Young-diagram inequalities for the SU(4) J₁–J₄ chain

For each n ∈ ℤ, the site aₙ has four states (colours), P swaps two sites, and

H = Σₙ [P(aₙ, aₙ₊₁) + 2 P(aₙ, aₙ₊₄)].

Bound the ground-state energy per site, e, in exact rationals.

Bounds are rounded outwards (lower ones down, upper ones up), but values after ≈ are rounded to the nearest. The gap and percentages come from the printed bounds.

Averaged over n, let x = ⟨P(aₙ, aₙ₊₁)⟩ and y = ⟨P(aₙ, aₙ₊₄)⟩, so that e = x + 2y. A block here is two groups of sites, with one coupling inside each and one between them. The sum P(A) of all swaps in a group equals Σ(column − row) over the boxes of its Young diagram, which has at most four rows and is written by row lengths. The swaps across are P(A; B) = P(A ∪ B) − P(A) − P(B), and α⊗β → γ gives the diagrams of A, B and A ∪ B. A block's lowest level is a linear inequality on the means, and a linear program combines these.

Single bonds give x ≥ −1 and y ≥ −1, so e ≥ −1 − 2 = −3. Such blocks of three or four gain nothing in x and y alone.

Blocks of five sites:
- P(a₁, a₄, a₆, a₉; a₅) is least for [211]⊗[1] → [2111], at −5 + 2 = −3, so x + y ≥ −3/2 (the last optimum had −2).
Then e = (x + y) + y ≥ −3/2 − 1 = −5/2 = −2.5. An optimal point is x = −1/2, y = −1. Such blocks of six gain nothing in x and y alone.

Bring in the uncoupled p = ⟨P(aₙ, aₙ₊₃)⟩, q = ⟨P(aₙ, aₙ₊₇)⟩ and r = ⟨P(aₙ, aₙ₊₈)⟩, which must cancel in the end:
- P(a₁, a₂, a₄, a₆, a₉; a₅) is least for [221]⊗[1] → [2211], at −5 + 2 = −3, tied with [311]⊗[1] → [3111], so 2x + 2y + p ≥ −3.
- 2P(a₁, a₆, a₉; a₂, a₅) − P(a₂, a₅) is least for [111]⊗[2] → [2111], at 2(−5 + 3 − 1) − 1 = −7, tied with [21]⊗[11] → [2111] and [21]⊗[2] → [221], so 4x + 6y − p + 2q ≥ −7.
- 3P(a₂, a₅, a₉; a₁) − P(a₂, a₅, a₉) is least for [111]⊗[1] → [1111], at 3(−6 + 3) − (−3) = −6, tied with [21]⊗[1] → [211] and [3]⊗[1] → [31], so 3x + 2y − p − q + 3r ≥ −6.
- 2P(a₁, a₉; a₅) − P(a₁, a₉) is least for [11]⊗[1] → [111], at 2(−3 + 1) − (−1) = −3, tied with [2]⊗[1] → [21], so 4y − r ≥ −3.
Then e = (1/3)(x + y) + (1/8)(2x + 2y + p) + (1/24)(4x + 6y − p + 2q) + (1/12)(3x + 2y − p − q + 3r) + (1/4)(4y − r) ≥ −1/2 − 3/8 − 7/24 − 1/2 − 3/4 = −29/12 ≈ −2.4167. An optimal point is x = −7/12, y = −11/12, p = 0, q = 5/12, r = −2/3.

All two-group blocks of up to six among nine consecutive sites, with 8 unknowns, give e ≥ −2.3634 from 7 inequalities, a separate certificate that is not printed. The uncoupled p, q and r were picked with hindsight, by trying subsets of the means in this program's certificate.

From above, take products of antisymmetrized blocks. A swap is −1 inside one, and between blocks its mean is the chance of equal colours. Periods of 1, 2, 3 and 4 sites were searched.
- Single sites, repeated every three sites: give colour 1 to a₁, colour 2 to a₂ and colour 3 to a₃. Then x = 0 and y = 0, so e ≤ 0.
- Pairs, repeated every three sites: antisymmetrize a₂a₆ in colours {1, 2}; give colour 3 to a₁. Then x = (2×0 + 1/2)/3 = 1/6 and y = (2×0 − 1)/3 = −1/3, so e ≤ −1/2 = −0.5.
- Up to four sites, repeated every three sites: antisymmetrize a₁a₅a₉ in colours {1, 2, 3}. Then x = 1/3 and y = (−2×1 + 1/3)/3 = −5/9, so e ≤ −7/9 ≈ −0.7778.

Numerically, weighted clusters of 8 sites certify e ≥ −2.511 (3 s), and a matrix-product state of bond dimension 32 certifies e ≤ −1.055 (4 s). The gap between the rational bounds −2.3634 (from all two-group blocks) and −7/9 is 1.59, about 88% of the best upper bound's depth below the infinite-temperature energy of 0.75.

The matrix-product state has x = −0.002, y = −0.527, p = 0.685, q = 0.180 and r = 0.169 (uncertified).

With coupling J on the y bonds, e = x + Jy. Leaving out the uncoupled pairs, the inequalities above give:

J | optimal x, y | e ≥
0 to 1 | −1, −1/2 | −1 − (1/2)J
1 to 4 | −1/2, −1 | −1/2 − J